Cutting 2,2′-binaphthyl into fragments: lower bounds in the Hubbard model

The molecule is C₂₀H₁₄, with the SMILES c1ccc2cc(-c3ccc4ccccc4c3)ccc2c1. Its 20 carbons, numbered in that order, have one π orbital each, and the 23 bonds are 1–2–…–16, 17–18–19–20, 1–20, 4–19, 6–17, 7–16 and 10–15. The Hamiltonian is H = −Σ tᵢⱼhᵢⱼ + U Σ nᵢ↑nᵢ↓, where hᵢⱼ = Σσ (c†ᵢσ cⱼσ + h.c.) hops along a bond. The hopping tᵢⱼ is 0.9 on 6–7, and 1 on the other bonds, with U = 3.

We bound E₀, the lowest energy of this finite lattice model with 20 π electrons, using interacting pieces of at most six atoms.

Bounds are rounded outwards (lower ones down, upper ones up), unless marked “about”. Gaps and percentages come from the printed numbers.

From above, the best determinant found, which breaks spin symmetry with |n↑ − n↓| up to 0.61, gives −13.360 and a matrix-product state of bond dimension 300 gives E₀ ≤ −15.649, with a hopping energy of −24.6. For a lower bound, put xᵢ = nᵢ − 1 and qᵢ = xᵢ²/2. Since Σxᵢ = 0, the on-site terms equal 3Σqᵢ. If H is cut into pieces, E₀ is at least the sum of their lowest eigenvalues, each taken over all electron numbers N and spins S (Anderson's bound).

Start with the bonds. Each term is shared equally among those of the 23 pieces that contain it. Like pieces share a row.

piece | how many | N, S | energy ≥
−h₁₂ + (3/2)(q₁ + q₂) | 8 | 2, 0 | −1.3861
−h₃₄ + (3/2)q₃ + q₄ | 12 | 2, 0 | −1.4704
−h₄,₁₉ + q₄ + q₁₉ | 2 | 2, 0 | −1.5616
−0.9h₆₇ + q₆ + q₇ | 1 | 2, 0 | −1.3682

So E₀ ≥ −8×1.3861 − 12×1.4704 − 2×1.5616 − 1.3682 = −33.2250. The pieces' ground states disagree: ⟨q₄⟩ is 0.175 in {3, 4} but 0.189 in {4, 19} (the symmetry-averaged trial state has 0.167). Moving a little of a term to the piece where it contributes the higher energy raises the sum.

The next table tunes the shares, then adds a free-electron piece that spans the whole graph (its minimum is −Σ|one-electron levels|), and then lets overlapping pieces trade terms Sᵢ·Sⱼ, xᵢxⱼ and longer hops that cancel in the sum. A linking piece is a bond that those rings miss, with its neighbours if that makes at most six.

pieces | how many | atoms in each | equal | tuned | free piece | trades | gap/hopping energy | seconds
bonds | 23 | 2 | −33.23 | −33.20 | −24.09 | −24.09 | 34% | 0.7
stars (an atom and its neighbours) | 20 | 3–4 | −20.43 | −18.34 | −18.34 | −18.28 | 11% | 0.8
connected triples | 32 | 3 | −22.33 | −20.68 | −19.82 | −19.78 | 17% | 2.3
hexagons with linking pieces | 5 | 6 | −18.69 | −18.26 | −17.99 | −17.65 | 8.1% | 5.9
connected sets of four | 50 | 4 | −22.27 | −18.04 | −18.04 | −17.23 | 6.4% | 14
bonds with all their neighbours | 23 | 4–6 | −20.23 | −17.71 | −17.71 | −16.78 | 4.6% | 22

For the bonds with all their neighbours, the three steps remove 55%, 0% and 20% of the equal shares' gap. The connected sets of four end above the hexagons with linking pieces, although the latter have up to six atoms. Without the free piece, the tuned bonds do worse than simply dropping U, which gives about −27.68.

Here is a whole certificate on the bonds with all their neighbours, with the shares from the column “tuned” rounded. Seven pieces are left with no terms. Copies are images under the twofold symmetry of H. A piece's slack is its mean in the symmetry-averaged trial state less its bound.

piece | copies | N, S | energy ≥ | slack
−0.35h₁₂ − 0.55h₂₃ − 0.15h₃₄ + 0.35q₁ + 1.45q₂ + 1.25q₃ − 0.15q₄ | 2 | 4, 0 | −0.897 | 0.092
−0.3(h₁₂ + h₂₃) − 0.1h₁,₂₀ + 0.65q₁ + 1.05q₂ + 0.45q₃ − 0.1q₂₀ | 2 | 4, 0 | −0.590 | 0.058
−0.35h₁₂ − 0.55h₁,₂₀ − 0.15h₁₉,₂₀ + 1.7q₁ + 0.4q₂ − 0.15q₁₉ + 1.25q₂₀ | 2 | 4, 0 | −0.850 | 0.089
−0.35h₁,₂₀ − 0.15h₄,₁₉ − 0.2h₁₈,₁₉ − 0.5h₁₉,₂₀ + 0.3q₁ − 0.05q₄ + 0.15q₁₈ + 1.2q₁₉ + 1.6q₂₀ | 2 | 4, 0 or 6, 0 | −0.923 | 0.126
−0.15h₂₃ − 0.4h₃₄ − 0.3h₄₅ − 0.2h₄,₁₉ + 0.1q₂ + 1.1q₃ + 1.25q₄ + 0.3q₅ − 0.05q₁₉ | 2 | 4, 0 or 6, 0 | −0.767 | 0.103
−0.45h₃₄ − 0.7h₄₅ − 0.4h₄,₁₉ − 0.2h₅₆ + 0.2q₃ + 2q₄ + 1.75q₅ | 2 | 5, 1/2 | −1.336 | 0.174
−0.25h₄,₁₉ − 0.55h₁₇,₁₈ − 0.8h₁₈,₁₉ − 0.35h₁₉,₂₀ − 0.05q₄ + 0.55q₁₇ + 2.6q₁₈ + 2q₁₉ + 0.25q₂₀ | 2 | 4, 0 or 6, 0 | −1.464 | 0.196
−0.8h₅₆ − 0.45(h₆₇ + h₁₇,₁₈) − h₆,₁₇ + 0.95q₅ + 3.05q₆ − 0.05q₇ + 2.45q₁₇ + 0.25q₁₈ | 2 | 5, 1/2 | −2.049 | 0.212

So E₀ ≥ −2×0.897 − 2×0.590 − 2×0.850 − 2×0.923 − 2×0.767 − 2×1.336 − 2×1.464 − 2×2.049 = −17.752. The slacks of all copies add up to 2.100, which is this certificate's gap up to rounding, and 20% of that lies in the piece on {5, 6, 7, 17, 18} and its image. The best entry in the table of all the cuts gives −16.78 ≤ E₀ ≤ −15.649.